Truncating the repulsion without losing the lower bound

Example 1: protonated hydrogen cyanide with its C–H3 bond stretched to 1.65 Å, in 6-311G

Protonated hydrogen cyanide (CH₂N⁺, SMILES C#[NH+]), with its C–H3 bond stretched from 1.07 to 1.65 Å. Its nuclei are fixed at these points, in Å:
C 0 0 0.562
N 0 0 −0.571
H3 0 0 2.212
H4 0 0 −1.587
We keep 10 electrons in 30 localized RHF/6-311G orbitals, and freeze 4 core electrons. Filled in Hartree–Fock: 1 = σ(C–N), 2 = πx(C–N), 3 = πy(C–N), 4 = σ(C–H3), 5 = σ(N–H4). Empty: 6 = σ*(C–N), 7 = πx*(C–N), 8 = πy*(C–N), 9 = σ*(C–H3), 10 = σ*(N–H4). Outer (empty, and beyond the valence shells): 11–18 = s, s′, px, py, pz, px′, py′, pz′ on C; 19–26 = s, s′, px, py, pz, px′, py′, pz′ on N; 27–28 = s, s′ on H3; 29–30 = s, s′ on H4.

H is the Hamiltonian in these orbitals, defined by its integrals rounded to doubles, and E₀ is its lowest singlet energy, in this finite basis and not the continuum. Energies are in millihartree, measured from the Hartree–Fock energy, rounded to −93.04124 hartree. Hartree–Fock means the solution that our iterations reach, which need not be the lowest. Bounds are proved, rounding errors included, and other numbers are only computed. The bounds are rounded outwards, and the windows between them come from the printed numbers. A solve can stop short of its optimum, usually by under 0.1 millihartree, so two solves of the same program can differ slightly.

A lower bound comes from a semidefinite program that writes H minus the bound as a sum of squares, plus terms that vanish at this electron number and spin. The P, Q and G conditions supply the squares O†O in which O is a sum of terms a_p a_q (P), of terms a†_p a†_q (Q), or of terms a†_p a_q and a constant (G). The T2′ condition supplies (C + u)†(C + u) + (C + v)(C + v)†, whose three-body parts cancel. Here C is a sum of cubic terms a†_p a_q a_r, and u and v are sums of single annihilators. We use the doublet part of T2′, in which C has spin ½ and is a sum of terms E_pq a_r, where E_pq = a†_p↑ a_q↑ + a†_p↓ a_q↓. The dual program minimizes the energy over one- and two-electron density matrices that give the vanishing terms a zero mean and no allowed square a negative one. No real state need have these relaxed density matrices.

An upper bound comes from a trial state, for which we try two or more choices of orbitals and starting point, suggested by a rough solve with T2′, and keep the most promising. Apart from the bound, we compute the state's second-order perturbation correction, from a random sample of its terms if there are too many to sum.

A selected-CI trial state of about 1 million determinants in localized orbitals gives E₀ ≤ −247.7, and second-order perturbation theory would lower its energy by 0.32. P, Q and G give E₀ ≥ −297.2, so the window between the bounds is 49.5 wide. Adding T2′ gives E₀ ≥ −249.8, a window of 2.1.

Large calculations often approximate the integrals by a few factors, but simply dropping the rest could move the energy either way. Here is a truncation that can only lower it. As a matrix on the 30·31/2 = 465 pairs of orbitals, (pq|rs) is positive semidefinite, so it is a sum of products L_pq L_rs, with symmetric factors L. Let L̂ = Σ L_pq a†_p a_q, summed over spin. Each factor contributes ½L̂² to H, less a one-electron term that cancels the self-repulsion. We keep every one-electron term. But for all except the first k factors we replace ½L̂² by its tangent ℓL̂ − ½ℓ², which lowers H by the square ½(L̂ − ℓ)². We then bound what is left with P, Q, G and T2′.

With ℓ equal to the trial state's mean of L̂, the loss is, to first order, half the sum of the dropped factors' variances, unless the truncation brings another state down. Any orthogonal mixing of the factors gives the same integrals, so we compare four ways to choose them. For each we show some factors, with their largest elements L_pq in √hartree, and then truncate further and further.

Eigenvectors. Diagonalize the matrix (pq|rs) on ordered pairs, and take the largest eigenvalues first.
factor | largest elements | Σ L_pq² | variance in the trial state
1 | 1.36 at 20,20: outer s′(N), outer s′(N); 1.03 at 12,12; 0.84 at 26,26 | 14000 | 210
2 | 1.18 at 20,20: outer s′(N), outer s′(N); −1.17 at 12,12; −0.46 at 18,18 | 6100 | 500
3 | 0.75 at 20,20: outer s′(N), outer s′(N); 0.74 at 12,12; −0.47 at 30,30 | 3000 | 220
5 | 0.46 at 30,30: outer s′(H4), outer s′(H4); 0.42 at 12,12; 0.36 at 20,20 | 1400 | 200
8 | 0.21 at 2,1: πx(C–N), σ(C–N); 0.16 at 3,1; 0.14 at 7,6 | 680 | 110
22 | 0.11 at 13,11: outer px(C), outer s(C); −0.10 at 24,20; 0.09 at 16,12 | 210 | 52
27 | 0.13 at 18,12: outer pz′(C), outer s′(C); −0.10 at 1,1; −0.08 at 26,20 | 200 | 54
Keeping the first k:
k | largest error in an integral | half the dropped variance in Hartree–Fock | in the trial state | E₀ ≥ | loss
201 | 0.0019 | 0.017 | 0.017 | −249.9 | 0.1
133 | 0.25 | 2.3 | 2.4 | −252.2 | 2.4
89 | 3.3 | 19 | 19 | −269.3 | 19.5
75 | 4.0 | 38 | 38 | −288.3 | 38.5
51 | 13 | 190 | 190 | −437.5 | 187.7
30 | 31 | 600 | 590 | −843.2 | 593.4

Pivoted Cholesky. Each factor removes the largest remaining diagonal element (pq|pq).
factor | largest elements | Σ L_pq² | variance in the trial state
1 | 2.07 at 20,20: outer s′(N), outer s′(N); 0.66 at 24,24; 0.66 at 25,25 | 8500 | 340
2 | 1.86 at 12,12: outer s′(C), outer s′(C); 0.57 at 18,18; 0.57 at 17,17 | 6700 | 250
3 | 0.95 at 28,28: outer s′(H3), outer s′(H3); 0.67 at 9,9; 0.43 at 4,4 | 2800 | 140
5 | 0.70 at 1,1: σ(C–N), σ(C–N); 0.57 at 6,6; 0.44 at 2,2 | 3300 | 160
6 | 0.48 at 24,24: outer px′(N), outer px′(N); 0.31 at 25,25; 0.27 at 26,26 | 1200 | 190
17 | 0.28 at 16,12: outer px′(C), outer s′(C); 0.13 at 13,12; 0.10 at 12,7 | 350 | 54
21 | 0.26 at 26,26: outer pz′(N), outer pz′(N); −0.15 at 26,6; −0.12 at 26,10 | 280 | 75
Keeping the first k:
k | largest error in an integral | half the dropped variance in Hartree–Fock | in the trial state | E₀ ≥ | loss
201 | 0.0060 | 0.091 | 0.093 | −249.9 | 0.1
133 | 0.58 | 8.7 | 8.6 | −258.4 | 8.6
89 | 4.1 | 69 | 68 | −318.3 | 68.5
75 | 6.1 | 130 | 130 | −377.2 | 127.4
51 | 13 | 430 | 410 | −666.8 | 417.0

Fluctuations in Hartree–Fock. Mix the factors so that their covariance matrix in Hartree–Fock is diagonal, and take the largest variance first. To break ties, we first add 10⁻⁴ times their overlap matrix Σ L_pq L′_pq.
factor | largest elements | Σ L_pq² | variance in the trial state
1 | 1.14 at 20,20: outer s′(N), outer s′(N); 0.60 at 24,24; 0.60 at 25,25 | 5400 | 650
2 | 1.04 at 12,12: outer s′(C), outer s′(C); 0.76 at 20,20; 0.54 at 6,6 | 5800 | 450
3 | 0.65 at 30,30: outer s′(H4), outer s′(H4); 0.40 at 10,10; 0.29 at 20,20 | 1400 | 270
5 | 0.53 at 12,12: outer s′(C), outer s′(C); 0.46 at 28,28; 0.26 at 9,9 | 1100 | 210
16 | 0.98 at 20,20: outer s′(N), outer s′(N); 0.15 at 25,25; 0.15 at 24,24 | 1300 | 75
17 | 0.58 at 20,20: outer s′(N), outer s′(N); −0.32 at 12,12; 0.12 at 26,5 | 610 | 73
28 | 0.09 at 25,2: outer py′(N), πx(C–N); 0.09 at 24,3; −0.07 at 24,8 | 100 | 48
Keeping the first k:
k | largest error in an integral | half the dropped variance in Hartree–Fock | in the trial state | E₀ ≥ | loss
201 | 0.0075 | under 0.001 | 0.0027 | −249.8 | within rounding
133 | 2.0 | 0.0012 | 0.28 | −250.1 | 0.3
89 | 64 | 0.060 | 2.2 | −252.2 | 2.4
75 | 64 | 0.88 | 3.9 | −253.9 | 4.1
51 | 330 | 48 | 55 | −306.2 | 56.4
30 | 520 | 300 | 310 | −569.9 | 320.1

Fluctuations in the trial state. Do the same with their covariance in the trial state.
factor | largest elements | Σ L_pq² | variance in the trial state
1 | 1.32 at 20,20: outer s′(N), outer s′(N); 0.63 at 24,24; 0.63 at 25,25 | 5800 | 670
2 | 1.19 at 12,12: outer s′(C), outer s′(C); 0.56 at 18,18; 0.55 at 17,17 | 5400 | 450
3 | 0.58 at 30,30: outer s′(H4), outer s′(H4); 0.33 at 10,10; 0.33 at 20,20 | 1100 | 270
5 | 0.56 at 28,28: outer s′(H3), outer s′(H3); 0.30 at 9,9; 0.30 at 12,12 | 1100 | 210
40 | 0.10 at 6,6: σ*(C–N), σ*(C–N); −0.09 at 26,20; 0.09 at 18,18 | 180 | 27
44 | 0.06 at 8,7: πy*(C–N), πx*(C–N); 0.06 at 3,2; 0.05 at 22,2 | 51 | 20
51 | 0.12 at 25,20: outer py′(N), outer s′(N); −0.07 at 15,14; 0.06 at 8,6 | 110 | 12
Keeping the first k:
k | largest error in an integral | half the dropped variance in Hartree–Fock | in the trial state | E₀ ≥ | loss
201 | 0.063 | under 0.001 | under 0.001 | −249.8 | within rounding
133 | 35 | 0.018 | 0.062 | −249.9 | 0.1
89 | 64 | 0.30 | 0.99 | −250.9 | 1.1
75 | 72 | 1.2 | 3.5 | −253.5 | 3.7
51 | 320 | 49 | 55 | −305.4 | 55.6
30 | 520 | 300 | 310 | −568.7 | 318.9

The point ℓ can matter too. Any other choice adds ½ Σ (⟨L̂⟩ − ℓ)² to the first-order loss. Keeping 133 eigenvectors:
ℓ for each factor | that addition, in the trial state | E₀ ≥ | loss
its mean in the trial state | 0 | −252.2 | 2.4
its mean in Hartree–Fock | under 0.001 | −252.2 | 2.4
0 | 0.095 | −252.3 | 2.5

Among these tries, the fewest factors that still beat P, Q and G on the whole H are 75 for eigenvectors, 75 for Hartree–Fock fluctuations, 75 for trial-state fluctuations and 133 for Cholesky factors.

Example 2: chloramine with its N–H3 and N–H4 bonds stretched to 2.30 Å, in 6-31+G

The definitions and methods carry over from above, with every symbol now referring to this example.

Chloramine (ClH₂N, SMILES NCl), with its N–H3 and N–H4 bonds stretched from 1.02 to 2.30 Å. Its nuclei are fixed at these points, in Å:
N 1.082 0.175 0
Cl −0.661 0.04 0
H3 1.828 −0.953 1.86
H4 1.828 −0.953 −1.86
We keep 14 electrons in 28 localized RHF/6-31+G orbitals, and freeze 12 core electrons. Filled in Hartree–Fock: 1 = s(N), 2 = σ(N–Cl), 3 = σ(H3–N–H4), 4 = σ′(H3–N–H4), 5 = s(Cl), 6 = pz(Cl), 7 = p(Cl). Empty: 8 = σ*(N–Cl), 9 = σ*(N–H3), 10 = σ*(N–H4). Outer (empty, and beyond the valence shells): 11–18 = s, s′, px, py, pz, px′, py′, pz′ on N; 19–26 = s, s′, px, py, pz, px′, py′, pz′ on Cl; 27 = s on H3; 28 = s on H4.

Energies are in millihartree, measured from the Hartree–Fock energy, rounded to −514.54995 hartree.

A selected-CI trial state of about 1.8 million determinants in natural orbitals gives E₀ ≤ −392.3, and second-order perturbation theory would lower its energy by 1.0. P, Q and G give E₀ ≥ −451.7, so the window between the bounds is 59.4 wide. Adding T2′ gives E₀ ≥ −397.4, a window of 5.1.

Eigenvectors.
factor | largest elements | Σ L_pq² | variance in the trial state
1 | 0.72 at 1,1: s(N), s(N); 0.69 at 8,8; 0.68 at 2,2 | 7500 | 95
2 | 0.48 at 5,5: s(Cl), s(Cl); 0.40 at 7,7; 0.38 at 6,6 | 2400 | 350
3 | 0.46 at 27,27: outer s(H3), outer s(H3); 0.46 at 28,28; 0.23 at 4,4 | 1500 | 180
5 | 0.14 at 28,28: outer s(H4), outer s(H4); 0.14 at 27,27; −0.13 at 18,18 | 710 | 170
35 | 0.06 at 2,2: σ(N–Cl), σ(N–Cl); −0.05 at 6,6; 0.05 at 23,6 | 75 | 30
40 | 0.05 at 13,3: outer px(N), σ(H3–N–H4); −0.04 at 19,7; −0.04 at 14,13 | 51 | 24
50 | 0.04 at 18,16: outer pz′(N), outer px′(N); 0.03 at 27,27; −0.03 at 28,28 | 27 | 7.6
Keeping the first k:
k | largest error in an integral | half the dropped variance in Hartree–Fock | in the trial state | E₀ ≥ | loss
195 | 7.7×10⁻⁴ | 0.025 | 0.026 | −397.5 | 0.1
118 | 0.56 | 2.9 | 3.0 | −400.5 | 3.1
97 | 0.87 | 6.1 | 6.5 | −403.9 | 6.5
64 | 2.6 | 36 | 35 | −433.0 | 35.6
44 | 10 | 110 | 100 | −502.8 | 105.4
26 | 31 | 350 | 330 | −739.2 | 341.8

Pivoted Cholesky.
factor | largest elements | Σ L_pq² | variance in the trial state
1 | 0.87 at 1,1: s(N), s(N); 0.59 at 8,8; 0.58 at 3,3 | 5700 | 210
2 | 0.75 at 27,27: outer s(H3), outer s(H3); 0.44 at 9,9; −0.26 at 9,4 | 1600 | 110
3 | 0.74 at 28,28: outer s(H4), outer s(H4); 0.43 at 10,10; 0.26 at 10,4 | 1500 | 110
5 | 0.41 at 2,2: σ(N–Cl), σ(N–Cl); 0.26 at 8,8; 0.13 at 8,1 | 640 | 110
15 | 0.21 at 8,2: σ*(N–Cl), σ(N–Cl); 0.11 at 13,8; 0.09 at 13,2 | 330 | 150
27 | 0.14 at 25,25: outer py′(Cl), outer py′(Cl); 0.10 at 22,22; 0.07 at 20,20 | 54 | 4.4
55 | 0.08 at 15,8: outer pz(N), σ*(N–Cl); 0.06 at 15,2; −0.06 at 13,4 | 76 | 34
Keeping the first k:
k | largest error in an integral | half the dropped variance in Hartree–Fock | in the trial state | E₀ ≥ | loss
195 | 0.0028 | 0.080 | 0.086 | −397.5 | 0.1
118 | 0.48 | 10 | 10 | −407.6 | 10.2
97 | 1.3 | 28 | 26 | −423.9 | 26.5
64 | 4.1 | 100 | 100 | −500.3 | 102.9
44 | 11 | 250 | 250 | −647.7 | 250.3
26 | 20 | 640 | 570 | −981.2 | 583.8

Fluctuations in Hartree–Fock.
factor | largest elements | Σ L_pq² | variance in the trial state
1 | 0.60 at 1,1: s(N), s(N); 0.38 at 8,8; 0.38 at 3,3 | 2900 | 430
2 | 0.54 at 5,5: s(Cl), s(Cl); 0.44 at 7,7; 0.44 at 6,6 | 1900 | 330
3 | 0.46 at 27,27: outer s(H3), outer s(H3); −0.46 at 28,28; −0.26 at 10,10 | 1200 | 120
5 | 0.19 at 4,1: σ′(H3–N–H4), s(N); 0.19 at 9,1; −0.19 at 10,1 | 440 | 160
8 | 0.18 at 1,1: s(N), s(N); −0.15 at 14,1; −0.13 at 3,1 | 310 | 150
22 | 0.20 at 6,6: pz(Cl), pz(Cl); 0.14 at 7,7; 0.11 at 5,5 | 190 | 40
45 | 0.07 at 6,6: pz(Cl), pz(Cl); 0.07 at 23,23; 0.05 at 26,26 | 51 | 5.2
Keeping the first k:
k | largest error in an integral | half the dropped variance in Hartree–Fock | in the trial state | E₀ ≥ | loss
195 | 0.022 | under 0.001 | 0.038 | −397.5 | 0.1
118 | 19 | 0.013 | 1.1 | −398.5 | 1.1
97 | 23 | 0.14 | 1.9 | −399.4 | 2.0
64 | 180 | 4.2 | 9.4 | −407.1 | 9.7
44 | 210 | 31 | 39 | −438.3 | 40.9
26 | 280 | 180 | 180 | −595.2 | 197.8

Fluctuations in the trial state.
factor | largest elements | Σ L_pq² | variance in the trial state
1 | 0.53 at 1,1: s(N), s(N); 0.33 at 3,3; 0.32 at 8,2 | 2500 | 460
2 | 0.50 at 5,5: s(Cl), s(Cl); 0.40 at 7,7; 0.40 at 6,6 | 1700 | 340
3 | 0.19 at 8,1: σ*(N–Cl), s(N); 0.16 at 2,1; 0.15 at 2,2 | 420 | 170
5 | 0.25 at 27,27: outer s(H3), outer s(H3); 0.24 at 28,28; 0.17 at 9,9 | 620 | 160
21 | 0.07 at 22,7: outer py(Cl), p(Cl); −0.07 at 23,6; −0.07 at 7,7 | 60 | 39
34 | 0.11 at 6,5: pz(Cl), s(Cl); −0.07 at 23,21; 0.07 at 23,19 | 83 | 15
50 | 0.06 at 1,1: s(N), s(N); 0.05 at 6,6; 0.04 at 5,5 | 42 | 3.7
Keeping the first k:
k | largest error in an integral | half the dropped variance in Hartree–Fock | in the trial state | E₀ ≥ | loss
195 | 0.10 | 0.0026 | 0.0028 | −397.4 | within rounding
118 | 16 | 0.19 | 0.19 | −397.6 | 0.2
97 | 18 | 0.57 | 0.67 | −398.1 | 0.7
64 | 190 | 7.0 | 6.8 | −404.4 | 7.0
44 | 210 | 41 | 34 | −433.0 | 35.6
26 | 320 | 270 | 170 | −588.0 | 190.6

The point ℓ can matter too. Keeping 97 eigenvectors:
ℓ for each factor | that addition, in the trial state | E₀ ≥ | loss
its mean in the trial state | 0 | −403.9 | 6.5
its mean in Hartree–Fock | 0.15 | −404.1 | 6.7
0 | 1.2 | −405.1 | 7.7

Among these tries, the fewest factors that still beat P, Q and G on the whole H are 44 for Hartree–Fock fluctuations, 44 for trial-state fluctuations, 64 for eigenvectors and 97 for Cholesky factors.

Example 3: [HS···H···H]⁻ with H1 1.44 Å from S and 1.17 Å from H4 (singlet), in def2-SVP

The definitions and methods carry over from above, with every symbol now referring to this example.

The reacting complex [HS···H···H]⁻, with H1 1.44 Å from S and 1.17 Å from H4, in a straight line. Its nuclei are fixed at these points, in Å:
H1 −0.023 1.231 0
S −0.078 −0.207 0
H3 1.245 −0.313 0
H4 0.021 2.401 0
We keep 10 electrons in 28 localized RHF/def2-SVP orbitals, and freeze 10 core electrons. Filled in Hartree–Fock: 1 = σ(H1–S), 2 = σ(H1–H4), 3 = sp(S), 4 = pz(S), 5 = σ(S–H3). Empty: 6 = σ*(S–H1–H4), 7 = σ*(S–H3). Outer (empty, and beyond the valence shells): 8–11 = s, px, py, pz on H1; 12–20 = s, px, py, pz, dxy, dyz, dz², dxz, dx²−y² on S; 21–24 = s, px, py, pz on H3; 25–28 = s, px, py, pz on H4.

Energies are in millihartree, measured from the Hartree–Fock energy, rounded to −399.05256 hartree.

A selected-CI trial state of about 1.7 million determinants in localized orbitals gives E₀ ≤ −200.5, and second-order perturbation theory would lower its energy by 0.35. P, Q and G give E₀ ≥ −250.7, so the window between the bounds is 50.2 wide. Adding T2′ gives E₀ ≥ −202.1, a window of 1.6.

Eigenvectors.
factor | largest elements | Σ L_pq² | variance in the trial state
1 | 0.69 at 10,10: outer py(H1), outer py(H1); 0.68 at 1,1; 0.67 at 20,20 | 10000 | 88
2 | 0.62 at 27,27: outer py(H4), outer py(H4); 0.60 at 28,28; 0.60 at 26,26 | 3500 | 220
3 | 0.50 at 23,23: outer py(H3), outer py(H3); 0.50 at 24,24; 0.48 at 22,22 | 2200 | 290
5 | 0.26 at 18,4: outer dz²(S), pz(S); 0.24 at 15,12; 0.24 at 4,3 | 960 | 300
11 | 0.14 at 4,4: pz(S), pz(S); −0.14 at 27,2; 0.12 at 10,1 | 390 | 170
41 | 0.12 at 28,26: outer pz(H4), outer px(H4); 0.09 at 24,23; −0.08 at 28,27 | 96 | 14
50 | 0.11 at 11,10: outer pz(H1), outer py(H1); 0.09 at 28,27; −0.05 at 20,4 | 79 | 18
Keeping the first k:
k | largest error in an integral | half the dropped variance in Hartree–Fock | in the trial state | E₀ ≥ | loss
171 | 0.012 | 0.13 | 0.13 | −202.3 | 0.2
116 | 0.45 | 3.1 | 3.1 | −205.3 | 3.2
91 | 1.5 | 12 | 12 | −213.8 | 11.7
67 | 7.1 | 45 | 44 | −246.1 | 44.0
42 | 35 | 190 | 190 | −395.1 | 193.0
28 | 72 | 360 | 370 | −575.5 | 373.4

Pivoted Cholesky.
factor | largest elements | Σ L_pq² | variance in the trial state
1 | 0.91 at 27,27: outer py(H4), outer py(H4); 0.80 at 26,26; 0.80 at 28,28 | 5200 | 120
2 | 0.88 at 23,23: outer py(H3), outer py(H3); 0.77 at 24,24; 0.77 at 22,22 | 4700 | 150
3 | 0.75 at 11,11: outer pz(H1), outer pz(H1); 0.61 at 9,9; 0.58 at 10,10 | 2700 | 200
5 | 0.43 at 24,24: outer pz(H3), outer pz(H3); 0.19 at 22,22; 0.16 at 5,5 | 340 | 22
6 | 0.43 at 9,9: outer px(H1), outer px(H1); 0.18 at 10,10; 0.12 at 6,6 | 320 | 25
16 | 0.30 at 23,5: outer py(H3), σ(S–H3); −0.23 at 23,7; −0.11 at 23,21 | 370 | 190
51 | 0.15 at 15,15: outer pz(S), outer pz(S); 0.09 at 12,12; 0.05 at 4,4 | 77 | 16
Keeping the first k:
k | largest error in an integral | half the dropped variance in Hartree–Fock | in the trial state | E₀ ≥ | loss
171 | 0.035 | 0.34 | 0.34 | −202.5 | 0.4
116 | 0.86 | 5.6 | 5.6 | −207.7 | 5.6
91 | 3.3 | 28 | 28 | −230.4 | 28.3
67 | 9.0 | 100 | 100 | −303.1 | 101.0
42 | 34 | 600 | 580 | −794.9 | 592.8

Fluctuations in Hartree–Fock.
factor | largest elements | Σ L_pq² | variance in the trial state
1 | 0.44 at 20,20: outer dx²−y²(S), outer dx²−y²(S); 0.44 at 18,18; 0.43 at 17,17 | 2500 | 380
2 | 0.34 at 5,5: σ(S–H3), σ(S–H3); 0.33 at 22,22; 0.32 at 24,24 | 1500 | 320
3 | 0.43 at 10,10: outer py(H1), outer py(H1); 0.40 at 11,11; 0.39 at 9,9 | 1700 | 310
5 | 0.44 at 11,11: outer pz(H1), outer pz(H1); 0.44 at 9,9; 0.43 at 10,10 | 1500 | 260
24 | 0.10 at 13,3: outer px(S), sp(S); −0.08 at 22,22; −0.08 at 7,7 | 150 | 68
27 | 0.09 at 16,4: outer dxy(S), pz(S); 0.08 at 17,7; 0.07 at 19,1 | 110 | 58
35 | 0.16 at 24,24: outer pz(H3), outer pz(H3); 0.14 at 23,23; −0.13 at 28,28 | 230 | 28
Keeping the first k:
k | largest error in an integral | half the dropped variance in Hartree–Fock | in the trial state | E₀ ≥ | loss
171 | 0.093 | under 0.001 | 0.031 | −202.2 | 0.1
116 | 7.3 | 0.0025 | 0.80 | −203.0 | 0.9
91 | 28 | 0.041 | 2.1 | −204.3 | 2.2
67 | 75 | 1.0 | 5.7 | −208.2 | 6.1
42 | 330 | 27 | 35 | −238.8 | 36.7
28 | 390 | 220 | 240 | −443.5 | 241.4

Fluctuations in the trial state.
factor | largest elements | Σ L_pq² | variance in the trial state
1 | 0.42 at 18,18: outer dz²(S), outer dz²(S); 0.42 at 17,17; 0.41 at 20,20 | 2300 | 380
2 | 0.32 at 5,5: σ(S–H3), σ(S–H3); 0.30 at 22,22; 0.30 at 24,24 | 1300 | 320
3 | 0.40 at 10,10: outer py(H1), outer py(H1); 0.37 at 11,11; 0.37 at 9,9 | 1600 | 310
5 | 0.45 at 11,11: outer pz(H1), outer pz(H1); 0.44 at 9,9; 0.43 at 10,10 | 1500 | 260
7 | 0.54 at 27,27: outer py(H4), outer py(H4); 0.53 at 26,26; 0.53 at 28,28 | 1900 | 220
25 | 0.10 at 17,1: outer dyz(S), σ(H1–S); −0.08 at 18,4; 0.06 at 11,6 | 110 | 63
35 | 0.15 at 24,24: outer pz(H3), outer pz(H3); −0.13 at 11,11; 0.13 at 23,23 | 220 | 28
Keeping the first k:
k | largest error in an integral | half the dropped variance in Hartree–Fock | in the trial state | E₀ ≥ | loss
171 | 0.38 | 0.0027 | 0.012 | −202.1 | within rounding
116 | 8.4 | 0.075 | 0.27 | −202.4 | 0.3
91 | 16 | 0.31 | 1.2 | −203.4 | 1.3
67 | 68 | 1.7 | 5.0 | −207.3 | 5.2
42 | 330 | 27 | 35 | −238.6 | 36.5
28 | 390 | 230 | 240 | −443.1 | 241.0

The point ℓ can matter too. Keeping 116 eigenvectors:
ℓ for each factor | that addition, in the trial state | E₀ ≥ | loss
its mean in the trial state | 0 | −205.3 | 3.2
its mean in Hartree–Fock | 0.0015 | −205.3 | 3.2
0 | 2.7 | −208.0 | 5.9

Among these tries, the fewest factors that still beat P, Q and G on the whole H are 42 for Hartree–Fock fluctuations, 42 for trial-state fluctuations, 67 for eigenvectors and 91 for Cholesky factors.